Onsager's bound for 86 line charges in a round harmonic trap

86 classical line charges (or point vortices) move in a plane: 20 of kind A (charge q = 3, stiffness s = 1), 6 of kind B (charge q = 1, stiffness s = 2), 50 of kind C (charge q = 1, stiffness s = 3) and 10 of kind D (charge q = 2, stiffness s = 8). A pair at distance r has the energy −qq′ ln r, and the trap gives each particle qsρ²/2, where ρ is its distance from the centre. A charge 4 of the same sign is fixed at the centre. Enclose the lowest energy E₀.

Bounds are rounded outwards (lower ones down, upper ones up). Percentage gaps come from the printed bounds.

Onsager's idea is to smear each charge over a disc of radius a. By Newton's theorem that can only lower the repulsions, and it adds the self-energy q²(1/8 − ½ ln a). The result is a charged fluid, whose energy is convex in its density, so it can't lie below the fluid's equilibrium.

The fluid. A layer that encloses the charge y balances at ρ² = y/s, and adds (y/2)(1 − ln(y/s)) per unit charge, whose integral is y²(3/8 − ¼ ln(y/s)). Stiffer kinds lie inside, with empty gaps between them.
kind | y | ρ | energy
D | 4 to 24 | 0.707 to 1.732 | 49.027
C | 24 to 74 | 2.828 to 4.967 | −2251.325
B | 74 to 80 | 6.083 to 6.325 | −612.361
A | 80 to 140 | 8.944 to 11.832 | −12252.805
The total is −15067.464.

Smearing also raises a particle's trap energy by (1/4)qsa². The two costs are least at a² = q/s, when the disc has the fluid's density, and then total q²(3/8 − ½ ln a). The table uses the unrounded a.
kind | a | cost each | cost in all
A | 1.7321 | 0.90312 | 18.062
B | 0.7071 | 0.54829 | 3.290
C | 0.5774 | 0.64965 | 32.483
D | 0.5 | 2.88629 | 28.863
Subtracting 82.698 gives E₀ ≥ −15150.17.

The best of 266 numerical descents gives −15150.17 ≤ E₀ ≤ −15145.09. Its particles lie at these ρ:
kind | fluid | crystal | 2a | median distance to the nearest particle of any kind
A | 8.94–11.83 | 20 at 10.39–10.44 | 3.46 | 3.24
B | 6.08–6.32 | 6 at 6.17 | 1.41 | 1.86
C | 2.83–4.97 | 22 at 3.34–3.47, 28 at 4.34–4.55 | 1.15 | 0.98
D | 0.71–1.73 | 10 at 1.27–1.28 | 1.00 | 0.79

Overlapping discs account for 5.6% of the gap (uncertified, from unrounded values): 20 AA pairs within 3.46, the closest at 3.22 (0.2%); 80 CC pairs within 1.15, the closest at 0.94 (1.5%) and 10 DD pairs within 1.00, the closest at 0.79 (3.9%). The rest is the smeared crystal's energy above the fluid's. Relative to Σq² = 276, the gap is 1.8%. Other shapes, each at its best size, do no better:
smearing | lower bound | gap
hollow rings | −15163.5 | 6.7%
Gaussian clouds | −15155.5 | 3.8%
discs of one radius, 0.85 | −15193.4 | 18%